From DQG towards DQG+T1+T2, one inequality at a time: the tetrazolide ion (CHN₄⁻), (6e, 5o)

The model geometry is planar C2v, with these bond lengths in Å: C–N1, C–N4 1.33; N1–N2, N3–N4 1.33; N2–N3 1.30; C–H 1.08. Angle: N4–C–N1 112°. H is the Coulomb Hamiltonian of 6 electrons in the 5 natural orbitals of a ¹A₁ CASSCF/cc-pVDZ solution, with 15 inner orbitals (9 a₁, 6 b₂) kept full. This finite model is defined by its integrals in double precision, and its lower bounds say nothing about the continuum.

Orbitals (C2v labels; main atomic weights):
1 (b₁): π(C–N, N–N); N1/N4 2p 45%, C 2p 29%
2 (a₂): π(N1–N2, N3–N4); N1/N4 2p 74%, N2/N3 2p 25%
3 (b₁): π(N2–N3); N2/N3 2p 69%, C 2p 25%
4 (a₂): π*(N–N); N2/N3 2p 75%, N1/N4 2p 25%
5 (b₁): π*(C–N); N1/N4 2p 50%, C 2p 45%

The determinant Φ with occupations |22200⟩ lies at −256.2215 hartree. E is H's lowest singlet eigenvalue, in millihartree (mEh) from there, and −E will be called the correlation energy. Starting from the DQG lower bound, how much does each short violated inequality of type T1 or T2 buy?

Energy bounds are rounded outwards (lower ones down, upper ones up). The gaps and percentages that follow come from the printed numbers.

⟨H⟩ is linear in the one- and two-electron density matrices (the moments), so its minimum under conditions that every state obeys is a lower bound, here certified in interval arithmetic. The minimizing moments are called the optimum. With annihilators a, occupations n = a†a and their total N, ⟨B†B⟩ ≥ 0 for any linear combination B of monomials aa (D), a†a† (Q) or a†a (G). For aaa (T1) or a†aa (T2), the three-electron terms cancel in ⟨B†B + BB†⟩ ≥ 0. The moments are spin-invariant, and obey the sum rules ⟨X(N − 6)⟩ = ⟨XS_z⟩ = 0 for X = 1 or a†a.

Full CI (28 ¹A₁ functions) gives a state Ψ with the leading weights |22200⟩ 0.932, |22020⟩ 0.017, |11211⟩ 0.0098, |21111⟩ 0.0086, |20202⟩ 0.0082, |20220⟩ 0.0076 and occupations 1.971, 1.948, 1.942, 0.078, 0.060. Ψ proves E ≤ −62.5359 and is numerically exact, so a lower bound's gap to that is its own slack. DQG gives E ≥ −68.03, a gap of 8.8% of the correlation energy, and DQG+T1+T2 gives E ≥ −62.5983 (0.10%, in 0.2 s). Each step below finds a few monomials that expose a violation in the last optimum, imposes the condition on all their combinations (a small block of its matrix), and minimizes again. Progress is given as a share of the way from DQG to DQG+T1+T2. Moments are uncertified, and those of the DQG optimum include the occupations 1.965, 1.939, 1.931, 0.090, 0.074.

Step 1. The optimum violates T2 on orbitals 1 [π(C–N, N–N)], 2 [π(N1–N2, N3–N4)], 4 [π*(N–N)] and 5 [π*(C–N)]. Take B₁ = a†₁↓a₅↑a₂↑ and B₂ = a†₂↓a₄↑a₂↑ (braces are anticommutators).
rounded mean of | Ψ | DQG
{B₁†, B₁} = (1−n₁↓)n₂↑n₅↑ + n₁↓(1−n₂↑)(1−n₅↑) = n₁↓ − n₁↓n₂↑ − n₁↓n₅↑ + n₂↑n₅↑ | 0.0147 | 0.0088
{B₂†, B₂} = n₂↑(1−n₂↓)n₄↑ + (1−n₂↑)n₂↓(1−n₄↑) | 0.0075 | 0.0054
{B₁†, B₂} = −[n₂↑ + (1−n₂↑)]a†₂↓a†₅↑a₄↑a₁↓ = −a†₂↓a†₅↑a₄↑a₁↓ | −0.0095 | −0.0094
In the last column the cross term's size exceeds the Cauchy–Schwarz limit √(0.0088×0.0054) = 0.0069. For B = B₁ + B₂, ⟨B†B + BB†⟩ = 0.0088 + 0.0054 − 2×0.0094 = −0.0046, against 0.0032 in Ψ. Then E ≥ −67.82, up by 0.21, and 3.9% of the way.

Step 2. The optimum violates T2 on orbitals 1 [π(C–N, N–N)], 2 [π(N1–N2, N3–N4)], 3 [π(N2–N3)] and 5 [π*(C–N)]. Take B₁ = a†₅↓a₂↑a₁↑, B₂ = a†₂↓a₅↑a₃↑ and B₃ = a†₃↓a₅↑a₂↑, with {B₁†, B₂} = 0.
rounded mean of | Ψ | after step 1
{B₁†, B₁} = n₁↑n₂↑(1−n₅↓) + (1−n₁↑)(1−n₂↑)n₅↓ = n₅↓ + n₁↑n₂↑ − n₁↑n₅↓ − n₂↑n₅↓ | 0.9510 | 0.9476
{B₂†, B₂} = (1−n₂↓)n₃↑n₅↑ + n₂↓(1−n₃↑)(1−n₅↑) | 0.0288 | 0.0317
{B₃†, B₃} = n₂↑(1−n₃↓)n₅↑ + (1−n₂↑)n₃↓(1−n₅↑) | 0.0150 | 0.0129
{B₁†, B₃} = [n₂↑ + (1−n₂↑)]a†₁↑a†₃↓a₅↓a₅↑ = a†₁↑a†₃↓a₅↓a₅↑ | −0.0502 | −0.0608
{B₂†, B₃} = −[n₅↑ + (1−n₅↑)]a†₃↑a†₃↓a₂↓a₂↑ = −a†₃↑a†₃↓a₂↓a₂↑ | −0.0161 | −0.0199
For B = B₁ + 6B₂ + 10B₃, the last column gives ⟨B†B + BB†⟩ = 0.9476 + 36×0.0317 + 100×0.0129 − 20×0.0608 − 120×0.0199 = −0.2252, against 0.5518 in Ψ. Then E ≥ −67.76, up by 0.06, and 5.0% of the way.

Step 3. The optimum violates T2 on orbitals 1 [π(C–N, N–N)], 3 [π(N2–N3)] and 4 [π*(N–N)]. Take B₁ = a†₃↓a₄↑a₃↑ and B₂ = a†₁↓a₄↑a₃↑.
rounded mean of | Ψ | after step 2
{B₁†, B₁} = n₃↑(1−n₃↓)n₄↑ + (1−n₃↑)n₃↓(1−n₄↑) = n₃↓ − n₃↑n₃↓ + n₃↑n₄↑ − n₃↓n₄↑ | 0.0058 | 0.0039
{B₂†, B₂} = (1−n₁↓)n₃↑n₄↑ + n₁↓(1−n₃↑)(1−n₄↑) | 0.0064 | 0.0030
{B₁†, B₂} = −[n₃↑n₄↑ − (1−n₃↑)(1−n₄↑)]a†₁↓a₃↓ = (1 − n₃↑ − n₄↑)a†₁↓a₃↓ | −0.0051 | −0.0045
In the last column the cross term's size exceeds the Cauchy–Schwarz limit √(0.0039×0.0030) = 0.0034. For B = B₁ + B₂, ⟨B†B + BB†⟩ = 0.0039 + 0.0030 − 2×0.0045 = −0.0021, against 0.0020 in Ψ. Then E ≥ −67.72, up by 0.04, and 5.7% of the way.

Step 4. The optimum violates T2 on orbitals 1 [π(C–N, N–N)], 2 [π(N1–N2, N3–N4)], 4 [π*(N–N)] and 5 [π*(C–N)]. Take B₁ = a†₁↓a₅↑a₂↑, B₂ = a†₂↓a₄↑a₂↑ and B₃ = a†₅↓a₅↑a₂↑.
rounded mean of | Ψ | after step 3
{B₁†, B₁} = (1−n₁↓)n₂↑n₅↑ + n₁↓(1−n₂↑)(1−n₅↑) = n₁↓ − n₁↓n₂↑ − n₁↓n₅↑ + n₂↑n₅↑ | 0.0147 | 0.0128
{B₂†, B₂} = n₂↑(1−n₂↓)n₄↑ + (1−n₂↑)n₂↓(1−n₄↑) | 0.0075 | 0.0075
{B₃†, B₃} = n₂↑n₅↑(1−n₅↓) + (1−n₂↑)(1−n₅↑)n₅↓ | 0.0050 | 0.0048
{B₁†, B₂} = −[n₂↑ + (1−n₂↑)]a†₂↓a†₅↑a₄↑a₁↓ = −a†₂↓a†₅↑a₄↑a₁↓ | −0.0095 | −0.0098
{B₁†, B₃} = −[n₂↑n₅↑ − (1−n₂↑)(1−n₅↑)]a†₅↓a₁↓ = (1 − n₂↑ − n₅↑)a†₅↓a₁↓ | 0.0000 | −0.0022
{B₂†, B₃} = [n₂↑ + (1−n₂↑)]a†₄↑a†₅↓a₅↑a₂↓ = a†₄↑a†₅↓a₅↑a₂↓ | 0.0000 | −0.0019
For B = B₁ + B₂ + B₃, the last column gives ⟨B†B + BB†⟩ = 0.0128 + 0.0075 + 0.0048 − 2×0.0098 − 2×0.0022 − 2×0.0019 = −0.0027, against 0.0082 in Ψ. Then E ≥ −67.54, up by 0.18, and 9.0% of the way.

Step 5. The optimum violates T1 on orbitals 1 [π(C–N, N–N)], 2 [π(N1–N2, N3–N4)], 3 [π(N2–N3)], 4 [π*(N–N)] and 5 [π*(C–N)]. Take B₁ = a₃↑a₂↑a₁↓, B₂ = a₃↑a₂↓a₁↑, B₃ = a₅↑a₄↓a₃↑ and B₄ = a₅↓a₄↑a₃↑.
rounded mean of | Ψ | after step 4
{B₁†, B₁} = n₁↓n₂↑n₃↑ + (1−n₁↓)(1−n₂↑)(1−n₃↑) = 1 − n₁↓ − n₂↑ − n₃↑ + n₁↓n₂↑ + n₁↓n₃↑ + n₂↑n₃↑ | 0.9440 | 0.9404
{B₂†, B₂} = n₁↑n₂↓n₃↑ + (1−n₁↑)(1−n₂↓)(1−n₃↑) | 0.9380 | 0.9341
{B₃†, B₃} = n₃↑n₄↓n₅↑ + (1−n₃↑)(1−n₄↓)(1−n₅↑) | 0.0067 | 0.0080
{B₄†, B₄} = n₃↑n₄↑n₅↓ + (1−n₃↑)(1−n₄↑)(1−n₅↓) | 0.0062 | 0.0069
{B₁†, B₂} = [n₃↑ + (1−n₃↑)]a†₁↓a†₂↑a₂↓a₁↑ = a†₁↓a†₂↑a₂↓a₁↑ | −0.0047 | −0.0057
{B₁†, B₃} = [n₃↑ + (1−n₃↑)]a†₁↓a†₂↑a₅↑a₄↓ = a†₁↓a†₂↑a₅↑a₄↓ | 0.0529 | 0.0592
{B₁†, B₄} = [n₃↑ + (1−n₃↑)]a†₁↓a†₂↑a₅↓a₄↑ = a†₁↓a†₂↑a₅↓a₄↑ | −0.0423 | −0.0513
{B₂†, B₃} = [n₃↑ + (1−n₃↑)]a†₁↑a†₂↓a₅↑a₄↓ = a†₁↑a†₂↓a₅↑a₄↓ | −0.0423 | −0.0513
{B₂†, B₄} = [n₃↑ + (1−n₃↑)]a†₁↑a†₂↓a₅↓a₄↑ = a†₁↑a†₂↓a₅↓a₄↑ | 0.0529 | 0.0592
{B₃†, B₄} = [n₃↑ + (1−n₃↑)]a†₄↓a†₅↑a₅↓a₄↑ = a†₄↓a†₅↑a₅↓a₄↑ | −0.0033 | −0.0025
For B = B₁ − B₂ − 7B₃ + 8B₄, the last column gives ⟨B†B + BB†⟩ = 0.9404 + 0.9341 + 49×0.0080 + 64×0.0069 + 2×0.0057 − 14×0.0592 − 16×0.0513 − 14×0.0513 − 16×0.0592 + 112×0.0025 = −0.3155, against 0.1301 in Ψ. Then E ≥ −67.36, up by 0.18, and 12% of the way.

Step 6. The optimum violates T1 on orbitals 1 [π(C–N, N–N)], 2 [π(N1–N2, N3–N4)], 3 [π(N2–N3)], 4 [π*(N–N)] and 5 [π*(C–N)]. Take B₁ = a₃↑a₂↑a₁↓, B₂ = a₃↓a₂↑a₁↑, B₃ = a₄↓a₄↑a₂↑ and B₄ = a₅↓a₅↑a₂↑.
rounded mean of | Ψ | after step 5
{B₁†, B₁} = n₁↓n₂↑n₃↑ + (1−n₁↓)(1−n₂↑)(1−n₃↑) = 1 − n₁↓ − n₂↑ − n₃↑ + n₁↓n₂↑ + n₁↓n₃↑ + n₂↑n₃↑ | 0.9440 | 0.9393
{B₂†, B₂} = n₁↑n₂↑n₃↓ + (1−n₁↑)(1−n₂↑)(1−n₃↓) | 0.9379 | 0.9330
{B₃†, B₃} = n₂↑n₄↑n₄↓ + (1−n₂↑)(1−n₄↑)(1−n₄↓) | 0.0297 | 0.0293
{B₄†, B₄} = n₂↑n₅↑n₅↓ + (1−n₂↑)(1−n₅↑)(1−n₅↓) | 0.0195 | 0.0179
{B₁†, B₂} = [n₂↑ + (1−n₂↑)]a†₁↓a†₃↑a₃↓a₁↑ = a†₁↓a†₃↑a₃↓a₁↑ | −0.0046 | −0.0048
{B₁†, B₃} = −[n₂↑ + (1−n₂↑)]a†₁↓a†₃↑a₄↓a₄↑ = −a†₁↓a†₃↑a₄↓a₄↑ | 0.0426 | 0.0431
{B₁†, B₄} = −[n₂↑ + (1−n₂↑)]a†₁↓a†₃↑a₅↓a₅↑ = −a†₁↓a†₃↑a₅↓a₅↑ | −0.0502 | −0.0585
{B₂†, B₃} = −[n₂↑ + (1−n₂↑)]a†₁↑a†₃↓a₄↓a₄↑ = −a†₁↑a†₃↓a₄↓a₄↑ | −0.0426 | −0.0431
{B₂†, B₄} = −[n₂↑ + (1−n₂↑)]a†₁↑a†₃↓a₅↓a₅↑ = −a†₁↑a†₃↓a₅↓a₅↑ | 0.0502 | 0.0585
{B₃†, B₄} = [n₂↑ + (1−n₂↑)]a†₄↑a†₄↓a₅↓a₅↑ = a†₄↑a†₄↓a₅↓a₅↑ | 0.0120 | 0.0132
For B = B₁ − B₂ − 6B₃ + 9B₄, the last column gives ⟨B†B + BB†⟩ = 0.9393 + 0.9330 + 36×0.0293 + 81×0.0179 + 2×0.0048 − 12×0.0431 − 18×0.0585 − 12×0.0431 − 18×0.0585 − 108×0.0132 = −0.1794, against 0.4142 in Ψ. Then E ≥ −67.27, up by 0.09, and 14% of the way.

Step 7. The optimum violates T2 on orbitals 1 [π(C–N, N–N)], 2 [π(N1–N2, N3–N4)], 3 [π(N2–N3)], 4 [π*(N–N)] and 5 [π*(C–N)]. Take B₁ = a†₅↓a₂↑a₁↑, B₂ = a†₂↓a₅↑a₃↑, B₃ = a†₃↓a₅↑a₂↑ and B₄ = a†₁↓a₄↑a₃↑, with {B₁†, B₂} = {B₁†, B₄} = {B₃†, B₄} = 0.
rounded mean of | Ψ | after step 6
{B₁†, B₁} = n₁↑n₂↑(1−n₅↓) + (1−n₁↑)(1−n₂↑)n₅↓ = n₅↓ + n₁↑n₂↑ − n₁↑n₅↓ − n₂↑n₅↓ | 0.9510 | 0.9470
{B₂†, B₂} = (1−n₂↓)n₃↑n₅↑ + n₂↓(1−n₃↑)(1−n₅↑) | 0.0288 | 0.0314
{B₃†, B₃} = n₂↑(1−n₃↓)n₅↑ + (1−n₂↑)n₃↓(1−n₅↑) | 0.0150 | 0.0148
{B₄†, B₄} = (1−n₁↓)n₃↑n₄↑ + n₁↓(1−n₃↑)(1−n₄↑) | 0.0064 | 0.0048
{B₁†, B₃} = [n₂↑ + (1−n₂↑)]a†₁↑a†₃↓a₅↓a₅↑ = a†₁↑a†₃↓a₅↓a₅↑ | −0.0502 | −0.0576
{B₂†, B₃} = −[n₅↑ + (1−n₅↑)]a†₃↑a†₃↓a₂↓a₂↑ = −a†₃↑a†₃↓a₂↓a₂↑ | −0.0161 | −0.0188
{B₂†, B₄} = −[n₃↑ + (1−n₃↑)]a†₁↓a†₅↑a₄↑a₂↓ = −a†₁↓a†₅↑a₄↑a₂↓ | −0.0063 | −0.0066
For B = B₁ + 7B₂ + 10B₃ + 7B₄, the last column gives ⟨B†B + BB†⟩ = 0.9470 + 49×0.0314 + 100×0.0148 + 49×0.0048 − 20×0.0576 − 140×0.0188 − 98×0.0066 = −0.2300, against 0.3004 in Ψ. Then E ≥ −67.14, up by 0.13, and 16% of the way.

Step 8. The optimum violates T2 on orbitals 1 [π(C–N, N–N)], 3 [π(N2–N3)], 4 [π*(N–N)] and 5 [π*(C–N)]. Take B₁ = a†₄↓a₃↑a₁↑, B₂ = a†₃↓a₄↑a₁↑, B₃ = a†₅↓a₅↑a₄↑ and B₄ = a†₁↓a₄↑a₃↑, with {B₁†, B₃} = 0.
rounded mean of | Ψ | after step 7
{B₁†, B₁} = n₁↑n₃↑(1−n₄↓) + (1−n₁↑)(1−n₃↑)n₄↓ = n₄↓ + n₁↑n₃↑ − n₁↑n₄↓ − n₃↑n₄↓ | 0.9426 | 0.9373
{B₂†, B₂} = n₁↑(1−n₃↓)n₄↑ + (1−n₁↑)n₃↓(1−n₄↑) | 0.0233 | 0.0259
{B₃†, B₃} = n₄↑n₅↑(1−n₅↓) + (1−n₄↑)(1−n₅↑)n₅↓ | 0.0059 | 0.0073
{B₄†, B₄} = (1−n₁↓)n₃↑n₄↑ + n₁↓(1−n₃↑)(1−n₄↑) | 0.0064 | 0.0053
{B₁†, B₂} = −[n₁↑ + (1−n₁↑)]a†₃↑a†₃↓a₄↓a₄↑ = −a†₃↑a†₃↓a₄↓a₄↑ | 0.1272 | 0.1392
{B₁†, B₄} = [n₃↑ + (1−n₃↑)]a†₁↑a†₁↓a₄↓a₄↑ = a†₁↑a†₁↓a₄↓a₄↑ | −0.0315 | −0.0261
{B₂†, B₃} = −[n₄↑ + (1−n₄↑)]a†₁↑a†₅↓a₅↑a₃↓ = −a†₁↑a†₅↓a₅↑a₃↓ | −0.0021 | −0.0034
{B₂†, B₄} = −[n₄↑ + (1−n₄↑)]a†₁↑a†₁↓a₃↓a₃↑ = −a†₁↑a†₁↓a₃↓a₃↑ | −0.0074 | −0.0073
{B₃†, B₄} = −[n₄↑ + (1−n₄↑)]a†₁↓a†₅↑a₅↓a₃↑ = −a†₁↓a†₅↑a₅↓a₃↑ | −0.0021 | −0.0034
For B = B₁ − 7B₂ − 6B₃ − 8B₄, the last column gives ⟨B†B + BB†⟩ = 0.9373 + 49×0.0259 + 36×0.0073 + 64×0.0053 − 14×0.1392 + 16×0.0261 − 84×0.0034 − 112×0.0073 − 96×0.0034 = −0.1524, against 0.2227 in Ψ. Then E ≥ −67.08, up by 0.06, and 17% of the way.

Some later steps, taken in the same way:
step | type | the block's lowest eigenvalue | E ≥ | of the way | gap over −E
10 | T2 | −0.00048 | −67.02 | 19% | 7.2%
15 | T2 | −0.00077 | −66.79 | 23% | 6.8%
20 | T2 | −0.00010 | −66.74 | 24% | 6.7%
25 | T2 | −0.000006 | −66.73 | 24% | 6.7%

At step 10, withdrawing the block of step 1, 2, 3, 4, 5, 6, 7 or 8 would cost under 0.01, under 0.01, under 0.01, 0.17, 0.02, under 0.01, 0.19 or 0.06 mEh. After step 25 the search finds nothing more to add. After step 25, the whole matrices still have an eigenvalue of −0.0060 in T1 and −0.0073 in T2.